Order of two Bloch levels at M in a hexagonal lattice with space group P6₃/mmc

A particle in the infinite continuum has H = −∇² + V, with

V = 0.2 C₁ − 0.5 C₂ − 0.3 C₃
C₁ = cos x + cos y + cos(x − y)
C₂ = [sin x − sin y − sin(x − y)] sin z
C₃ = [cos x + cos y + cos(x − y)] cos 2z

The coordinates are the phases bᵢ·r of the cell's reciprocal basis, so ∇² = ∂x² + ∂x∂y + ∂y² + 0.5∂z², with energies in units of ħ²b₁²/2m. Reciprocal vectors G = (h, j, l) have integer entries, and |G|² = h² + hj + j² + 0.5l².

At Bloch vector k = (1/2, 0, 0), sector A is even under (x, y, z) → (−x, −x + y, z + π), (x, y, −z + π) and (−x, −y, z + π). Sector B is even under (x, y, −z + π) and (x, x − y, z), and odd under (−x, −x + y, z + π). Bound their lowest levels, E_A and E_B, and Δ = E_B − E_A.

Bounds are rounded outwards (lower ones down, upper ones up). Percentages and bounds on Δ come from the printed numbers.

Term by term V ≥ −(0.2×3 + 0.5×3 + 0.3×3) = −3, and subdividing the cell proves V ≥ v = −2.05.

Sector A has symmetrized waves of kinetic energy 0.25, 0.75, 0.75, …, of which 14 are needed.

function | kinetic energy t | mean square
f₁ = cos(x/2) | 0.25 | 1/2
f₂ = sin(x/2) sin z | 0.75 | 1/4
f₃ = cos(x/2 − y) | 0.75 | 1/2
f₄ = cos(3x/2 − y) + cos(x/2 + y) | 1.75 | 1
f₅ = cos(3x/2) | 2.25 | 1/2
f₆ = sin(3x/2 − y) sin z + sin(x/2 + y) sin z | 2.25 | 1/2
f₇ = cos(x/2) cos 2z | 2.25 | 1/4
f₈ = sin(3x/2) sin z | 2.75 | 1/4
f₉ = cos(x/2 − y) cos 2z | 2.75 | 1/4
f₁₀ = cos(3x/2 − 2y) + cos(x/2 − 2y) | 3.25 | 1
f₁₁ = cos(3x/2 − y) cos 2z + cos(x/2 + y) cos 2z | 3.75 | 1/2
f₁₂ = sin(3x/2 − 2y) sin z − sin(x/2 − 2y) sin z | 3.75 | 1/2
f₁₃ = cos(3x/2) cos 2z | 4.25 | 1/4
f₁₄ = cos(3x/2 − 2y) cos 2z + cos(x/2 − 2y) cos 2z | 5.25 | 1/2

C₁f₁ = (1/2) f₁ + f₃ + (1/2) f₄ + (1/2) f₅
C₂f₁ = (1/2) f₂ − (1/2) f₆ + (1/2) f₈
C₃f₁ = (1/2) f₇ + f₉ + (1/2) f₁₁ + (1/2) f₁₃
Vf₁ = 0.1 f₁ − 0.25 f₂ + 0.2 f₃ + 0.1 f₄ + 0.1 f₅ + 0.25 f₆ − 0.15 f₇ − 0.25 f₈ − 0.3 f₉ − 0.15 f₁₁ − 0.15 f₁₃
C₁f₃ = f₁ + (1/2) f₄ + (1/2) f₁₀
C₂f₃ = −f₂ + (1/2) f₆ − (1/2) f₁₂
C₃f₃ = f₇ + (1/2) f₁₁ + (1/2) f₁₄
Vf₃ = 0.2 f₁ + 0.5 f₂ + 0.1 f₄ − 0.25 f₆ − 0.3 f₇ + 0.1 f₁₀ − 0.15 f₁₁ + 0.25 f₁₂ − 0.15 f₁₄

So f₁ has energy θ = 0.25 + 0.1 = 0.35, and squared couplings (after normalization) w₂ = 0.25²/2 = 0.03125, w₃ = 0.2² = 0.04, w₄ = 0.1²×2 = 0.02, w₅ = 0.1² = 0.01, w₆ = 0.25² = 0.0625, w₇ = 0.15²/2 = 0.01125, w₈ = 0.25²/2 = 0.03125, w₉ = 0.3²/2 = 0.045, w₁₁ = 0.15² = 0.0225 and w₁₃ = 0.15²/2 = 0.01125. Orthogonal to f₁ and f₃, H ≥ t + v ≥ 0.75 − 2.05 = −1.3. So E = −1.4 is a lower bound if the Schur complement of H − E on f₁ and f₃ is nonnegative. Each other function lowers that by at most the product of its couplings over t + v − E, which leaves 1/2 × [[a, b], [b, c]], with
a = 1.75 − 0.03125/0.1 − 0.02/1.1 − 0.08375/1.6 − 0.07625/2.1 − 0.0225/3.1 − 0.01125/3.6 ≥ 1.32
c = 2.15 − 0.125/0.1 − 0.02/1.1 − 0.1075/1.6 − 0.02/2.6 − 0.085/3.1 − 0.0225/4.6 ≥ 0.774
|b| = |0.2 + 0.0625/0.1 − 0.02/1.1 + 0.04/1.6 − 0.0225/3.1| ≤ 0.825
As a > 0 and ac ≥ b², E_A ≥ −1.4. From above, f₁ + u f₃ has energy (0.35 + 0.4 u + 0.75 u²)/(1 + u²), and u = −0.41 gives E_A ≤ 0.27.

Sector B starts at t = 0.25, 0.75, 1.25, …, of which 16 are needed.

function | t | mean square
g₁ = sin(x/2) | 0.25 | 1/2
g₂ = cos(x/2) sin z | 0.75 | 1/4
g₃ = cos(x/2 − y) sin z | 1.25 | 1/4
g₄ = sin(3x/2 − y) + sin(x/2 + y) | 1.75 | 1
g₅ = sin(3x/2) | 2.25 | 1/2
g₆ = cos(3x/2 − y) sin z + cos(x/2 + y) sin z | 2.25 | 1/2
g₇ = sin(x/2) cos 2z | 2.25 | 1/4
g₈ = cos(3x/2) sin z | 2.75 | 1/4
g₉ = sin(3x/2 − 2y) − sin(x/2 − 2y) | 3.25 | 1
g₁₀ = sin(3x/2 − y) cos 2z + sin(x/2 + y) cos 2z | 3.75 | 1/2
g₁₁ = cos(3x/2 − 2y) sin z + cos(x/2 − 2y) sin z | 3.75 | 1/2
g₁₂ = sin(3x/2) cos 2z | 4.25 | 1/4
g₁₃ = cos(x/2) sin 3z | 4.75 | 1/4
g₁₄ = sin(3x/2 − 2y) cos 2z − sin(x/2 − 2y) cos 2z | 5.25 | 1/2
g₁₅ = cos(3x/2 − y) sin 3z + cos(x/2 + y) sin 3z | 6.25 | 1/2
g₁₆ = cos(3x/2 − 2y) sin 3z + cos(x/2 − 2y) sin 3z | 7.75 | 1/2

C₁g₁ = −(1/2) g₁ + (1/2) g₄ + (1/2) g₅
C₂g₁ = (1/2) g₂ − g₃ + (1/2) g₆ − (1/2) g₈
C₃g₁ = −(1/2) g₇ + (1/2) g₁₀ + (1/2) g₁₂
Vg₁ = −0.1 g₁ − 0.25 g₂ + 0.5 g₃ + 0.1 g₄ + 0.1 g₅ − 0.25 g₆ + 0.15 g₇ + 0.25 g₈ − 0.15 g₁₀ − 0.15 g₁₂
C₁g₃ = g₂ + (1/2) g₆ + (1/2) g₁₁
C₂g₃ = −(1/2) g₁ + (1/4) g₄ + (1/2) g₇ − (1/4) g₉ − (1/4) g₁₀ + (1/4) g₁₄
C₃g₃ = −(1/2) g₂ − (1/4) g₆ − (1/4) g₁₁ + (1/2) g₁₃ + (1/4) g₁₅ + (1/4) g₁₆
Vg₃ = 0.25 g₁ + 0.35 g₂ − 0.125 g₄ + 0.175 g₆ − 0.25 g₇ + 0.125 g₉ + 0.125 g₁₀ + 0.175 g₁₁ − 0.15 g₁₃ − 0.125 g₁₄ − 0.075 g₁₅ − 0.075 g₁₆

Here θ = 0.25 − 0.1 = 0.15, and w₂ = 0.25²/2 = 0.03125, w₃ = 0.5²/2 = 0.125, w₄ = 0.1²×2 = 0.02, w₅ = 0.1² = 0.01, w₆ = 0.25² = 0.0625, w₇ = 0.15²/2 = 0.01125, w₈ = 0.25²/2 = 0.03125, w₁₀ = 0.15² = 0.0225 and w₁₂ = 0.15²/2 = 0.01125. Keeping g₁ and g₃, with E = −1.4 below 0.75 − 2.05:
a = 1.55 − 0.03125/0.1 − 0.02/1.1 − 0.08375/1.6 − 0.03125/2.1 − 0.0225/3.1 − 0.01125/3.6 ≥ 1.141
c = 1.325 − 0.06125/0.1 − 0.03125/1.1 − 0.061875/1.6 − 0.03125/2.6 − 0.04625/3.1 − 0.01125/4.1 − 0.015625/4.6 − 0.005625/5.6 − 0.005625/7.1 ≥ 0.61
|b| = |0.25 + 0.04375/0.1 + 0.025/1.1 + 0.0625/1.6 + 0.01875/3.1| ≤ 0.756
As a > 0 and ac ≥ b², E_B ≥ −1.4. From above, g₁ + u g₃ has energy (0.15 + 0.5 u + 0.625 u²)/(1 + 0.5 u²), and u = −0.42 gives E_B ≤ 0.05.

So far −1.67 ≤ Δ ≤ 1.45, which leaves the order open. Now let P project on a sector's n functions of least kinetic energy, listed above or not. Ritz's upper bound ignores the rest. Schur's lower bound keeps the couplings to them, but lowers V to −2.05 among them. Aronszajn's lowers W = V + 2.05 ≥ 0 to WP(PWP)⁻¹PW, and also bounds the second level, which Temple's inequality needs.

sector | n | Ritz (upper) | Schur | Aronszajn | Temple | (upper − best lower)/splitting | time
A | 1 | 0.35 | −1.35 | −1.31 | no bound | 2729% | 5 ms
A | 3 | 0.06 | −0.52 | −0.42 | no bound | 789% | 4 ms
A | 7 | −0.05 | −0.24 | −0.21 | −0.71 | 263% | 5 ms
A | 18 | −0.1337 | −0.1395 | −0.1391 | −0.1818 | 8.9% | 5 ms
A | 40 | −0.13791 | −0.13803 | −0.13802 | −0.13968 | 0.18% | 8 ms
A | 94 | −0.13800653 | −0.13800665 | −0.13800665 | −0.13801044 | 0.00020% | 19 ms
B | 1 | 0.15 | −1.33 | −1.31 | no bound | 2400% | 4 ms
B | 3 | −0.03 | −0.59 | −0.49 | no bound | 756% | 4 ms
B | 7 | −0.13 | −0.29 | −0.26 | −0.41 | 214% | 5 ms
B | 18 | −0.1951 | −0.2002 | −0.1998 | −0.2221 | 7.7% | 6 ms
B | 40 | −0.198781 | −0.198850 | −0.198848 | −0.199565 | 0.11% | 8 ms
B | 91 | −0.19884012 | −0.19884025 | −0.19884025 | −0.19884274 | 0.00021% | 18 ms

Hence −0.06083372 ≤ Δ ≤ −0.06083347, and B is lower. Among all the levels at this k (uncertified), E_A is band 2 and E_B is band 1.

First-order perturbation theory gives Δ = −0.2. Second order gives 0.35 − 0.07125/0.5 − 0.02/1.5 − 0.08375/2 − 0.07625/2.5 − 0.0225/3.5 − 0.01125/4 ≈ 0.1126 for A, which is provably too high, by about 412% of |Δ|. For B it gives 0.15 − 0.03125/0.5 − 0.125/1 − 0.02/1.5 − 0.08375/2 − 0.03125/2.5 − 0.0225/3.5 − 0.01125/4 ≈ −0.1144, which is provably too high, by about 139% of |Δ|.

Against E_B ≈ −0.1988, at n = 7 the Ritz value, −0.1316, is 0.0672 too high and the Schur bound, −0.2812, is 0.0824 too low. The omitted part of the state has mean kinetic energy 3.4 and mean potential −0.5 (uncertified), where the bound assumes −2.05. Giving every omitted function the least of their kinetic energies, 2.75, makes the Schur bound −0.3482, which multiplies its error by 1.8. Using the floor −3 instead makes the Schur bound −0.5542, which multiplies its error by 4.3.